The one-dimensional soft-Coulomb model of H₃

Three electrons on a continuous line repel by w(r) = 1/√(r² + 1), in atomic units. Fixed nuclei of charges 1, 1 and 1 at x = −3, −1 and 3 attract each with v(x) = −1/√((x + 3)² + 1) − 1/√((x + 1)² + 1) − 1/√((x − 3)² + 1). E is the lowest doublet. Nuclear repulsion is not included.

Bounds, including those on v, orbital energies and Onsager's cost, are rounded outwards (lower ones down, upper ones up). Gaps and the percentage recovered come from the printed numbers.

Cutting the line at ±12 with Neumann conditions can only lower E, and v ≥ −0.268 outside. With one, two or three electrons out there, their repulsion dropped and the rest bounded as below, the energy is at least −2.391 − 0.268 = −2.659, −1.471 − 2 × 0.268 = −2.007 or −3 × 0.268 = −0.804. So a lower bound for |x| < 12 holds on the whole line, up to −2.659.

At the nuclei, v(−3) = −1 − 1/√5 − 1/√37 = −1.612, v(−1) = −1/√5 − 1 − 1/√17 = −1.690 and v(3) = −1/√37 − 1/√17 − 1 = −1.407. Inside the cuts, orbitals 1 to 4 have energies of at least −1.471, −1.151, −0.996, −0.681. Dropping w gives E ≥ −2 × 1.471 − 1.151 = −4.093.

Onsager: w is positive definite, so the three electrons with countercharges 0.8, 0.9 and 0.8 at −3, −1 and 3 have energy ≥ 0, self-terms included. In place of their repulsion, v becomes −0.2/√((x + 3)² + 1) − 0.1/√((x + 1)² + 1) − 0.2/√((x − 3)² + 1), at a cost of ½(3 + 0.8² + 0.9² + 0.8²)w(0) + 0.72w(2) + 0.72w(4) + 0.64w(6) ≤ 3.147. The new levels inside the cuts give E ≥ −2 × 0.199 − 0.129 − 3.147 = −3.674, recovering 37% of w's effect (about 1.13).

A preliminary trial state gives E ≤ −2.96. Bazley's inequality w ≥ P[P(w + c)⁻¹P]⁻¹P − c holds for any projection P and shift c > 0. If P keeps the orbital products with energy under the cutoff −2.96 + 3c, all others stay at or above −2.96, and a finite matrix gives the bound. Projected singly, the pairs in the orbitals (1,1,2), even or odd under exchange, would trade means for harmonic means:
pair | number | ⟨w⟩ | 1/⟨1/(w + 0.02)⟩ − 0.02
(1,1) even | 1 | 0.670 | 0.576
(1,2) odd | 1.5 | 0.374 − 0.065 ≈ 0.309 | 0.262
(1,2) even | 0.5 | 0.374 + 0.065 ≈ 0.439 | 0.318
First order is about −4.093 + 0.670 + 1.5 × 0.309 + 0.5 × 0.439 ≈ −2.740. The cutoff −2.9 keeps 28 doublets and gives −2.977. The best trial state's main configurations in the first eight orbitals have these uncertified weights.
orbitals | energy | in that matrix's lowest state | in the best trial state
(1,1,2) | −2 × 1.471 − 1.151 = −4.093 | 0.6480 | 0.6313
(1,1,3) | −2 × 1.471 − 0.996 = −3.938 | 0.2254 | 0.2203
(1,1,4) | −2 × 1.471 − 0.681 = −3.623 | 0.0412 | 0.0417
(1,2,3) | −1.471 − 1.151 − 0.996 = −3.618 | 0.0337 | 0.0372
(1,2,4) | −1.471 − 1.151 − 0.681 = −3.303 | 0.0114 | 0.0155
(2,3,3) | −1.151 − 2 × 0.996 = −3.143 | 0.0112 | 0.0138
(2,2,3) | −2 × 1.151 − 0.996 = −3.298 | 0.0087 | 0.0109
all others | – | 0.0204 | 0.0293

Rayleigh–Ritz with walls at ±12 gives upper bounds, and gaps are relative to w's effect, 1.13.
c | cutoff | Neumann states | lower | upper | gap | time
0.02 | −2.9 | 28 | −2.977 | −2.953 | 2.1% | 0.12 s
0.2 | −2.36 | 78 | −2.9670 | −2.9603 | 0.59% | 0.15 s
0.5 | −1.46 | 280 | −2.9642 | −2.9624 | 0.16% | 0.25 s
1 | 0.04 | 945 | −2.96322 | −2.96281 | 0.036% | 1.2 s
At the fixed cutoff −1.46, c = 0.025 gives −2.9660, c = 0.25 gives −2.9648, c = 0.5 gives −2.9642 and c = 0.55 gives only the omitted states' −1.46 − 3 × 0.55 = −3.11. Altogether −2.96322 ≤ E ≤ −2.96281.

Moving the three nuclei gives:
spacings | nuclear repulsion | that plus E
1, 3 | w(1) + w(3) + w(4) = 1.2659 | [−2.0726, −2.0707]
1.5, 3.5 | w(1.5) + w(3.5) + w(5) = 1.0255 | [−2.1168, −2.1154]
2, 4 | w(2) + w(4) + w(6) = 0.854148 | [−2.10908, −2.10866]
2.5, 4.5 | w(2.5) + w(4.5) + w(7) = 0.7297 | [−2.08173, −2.08118]
3.5, 5.5 | w(3.5) + w(5.5) + w(9) = 0.5640 | [−2.03213, −2.03185]
So along this path the total has a local minimum between (1, 3) and (2, 4).